Glauber dynamics of the Ising ferromagnet in a field on the honeycomb lattice

Every site of the honeycomb lattice (each site has 3 neighbours) has a spin + or −. A configuration's weight has a factor 2 per bond with equal spins and 2 per +. At rate 1 each site is redrawn given the rest. Bound the generator's least nonzero decay rate Δ, for all large periodic systems whose sides are multiples of 6 cells.

All bounds and ranges are rounded outwards (lower limits down, upper ones up). The percentage width comes from the printed bounds.

Dobrushin's bound. A one-site difference between two coupled copies heals at rate 1. It spreads to a neighbour no faster than its influence, the total variation by which it changes that neighbour's law. So Δ ≥ 1 − Σ influence. Throughout, outside neighbours are treated as independent, even if shared or adjacent, which only adds cases. A site's law, as one neighbour (the partner) changes, with one row for each value of its odds:
other neighbours | odds +:− without the partner | P(+) if the partner is +, − | influence
++ | 8:1 | 16/17, 4/5 | 12/85
+− | 2:1 | 4/5, 1/2 | 3/10
−− | 1:2 | 1/2, 1/5 | 3/10
Here 1 − (3·0.3) gives Δ ≥ 1/10.

Pairs. Minus the generator is a sum H of projectors hₓ = 1 − (conditional average over site x), which commute unless adjacent, so H² ≥ H + Σ{h,h′} over bonds. Also {h,h′} ≥ −c(h + h′), with c the two sites' maximal correlation given the rest. The largest distinct values:
their odds without each other | joint weights | c²
2:1, 2:1 | [[4,1], [1,1]] | 3²/(5·2·5·2) = 9/100
So the largest c equals the largest influence, and this gains nothing on Dobrushin.

The coefficient of h may depend on the other sites, which h leaves alone. An exact check shows {h,h′} + ah + a′h′ ≥ 0 with these a, listed by the site's odds without its partner, for partner +, −:
8:1 → 0.27, 0.07; 2:1 → 0.38, 0.2; 1:2 → 0.42, 0.27
Over its bonds, a site's a add up to 3·0.27 = 0.81 amid +++; 0.07 + 2·0.38 = 0.83 amid ++−; 2·0.2 + 0.42 = 0.82 amid +−−; 3·0.27 = 0.81 amid −−−. The largest possible sum is 0.83, so Δ ≥ 0.17.

Clusters. A semidefinite program shares the products in H² among the bonds and the connected sets of k sites, so that each set's Σb{h,h′} + Σah is ≥ 0 for every boundary. Then Δ ≥ 1 − Σa, summed over the sets that contain a site.
k | shapes | boundary cases | Δ ≥ (each a constant) | Δ ≥ (each a depends on the neighbours) | unknowns in the latter | seconds
2 | 1 | 6 | 0.0999 | 0.190 | 6 | 0.01
3 | 1 | 18 | 0.0999 | 0.233 | 20 | 0.04
4 | 2 | 37 | 0.138 | 0.317 | 36 | 0.2
5 | 2 | 84 | 0.150 | 0.327 | 65 | 3
Without the positive products of non-neighbours, k = 5 gives 0.208.

Upper bound. Δ ≤ ⟨H²⟩/⟨H⟩ for any test function. Take Σεₓuₓ, with u = 1, −1 on +, − and ε of one sign. With dₓ = hₓuₓ, the ratio is 1 + 2Σ_bonds Re(ε*ε′)⟨dd′⟩/Σ_sites |ε|²⟨d²⟩. Each average lies between its extremes over all boundary conditions of a surrounding patch:
patch | ⟨d²⟩ | ⟨dd′⟩ | Δ ≤
6 sites (0.01 s) | 0.32 to 0.728 | −0.201 to −0.053 | 0.782
10 sites (0.01 s) | 0.341 to 0.61 | −0.163 to −0.057 | 0.720
14 sites (0.03 s) | 0.349 to 0.497 | −0.119 to −0.061 | 0.632
20 sites (0.4 s) | 0.355 to 0.434 | −0.0926 to −0.0632 | 0.564
Per cell, the last is 1 + (−6·0.0632)/(2·0.434). So 0.327 ≤ Δ ≤ 0.564, a width of 42% of the upper bound.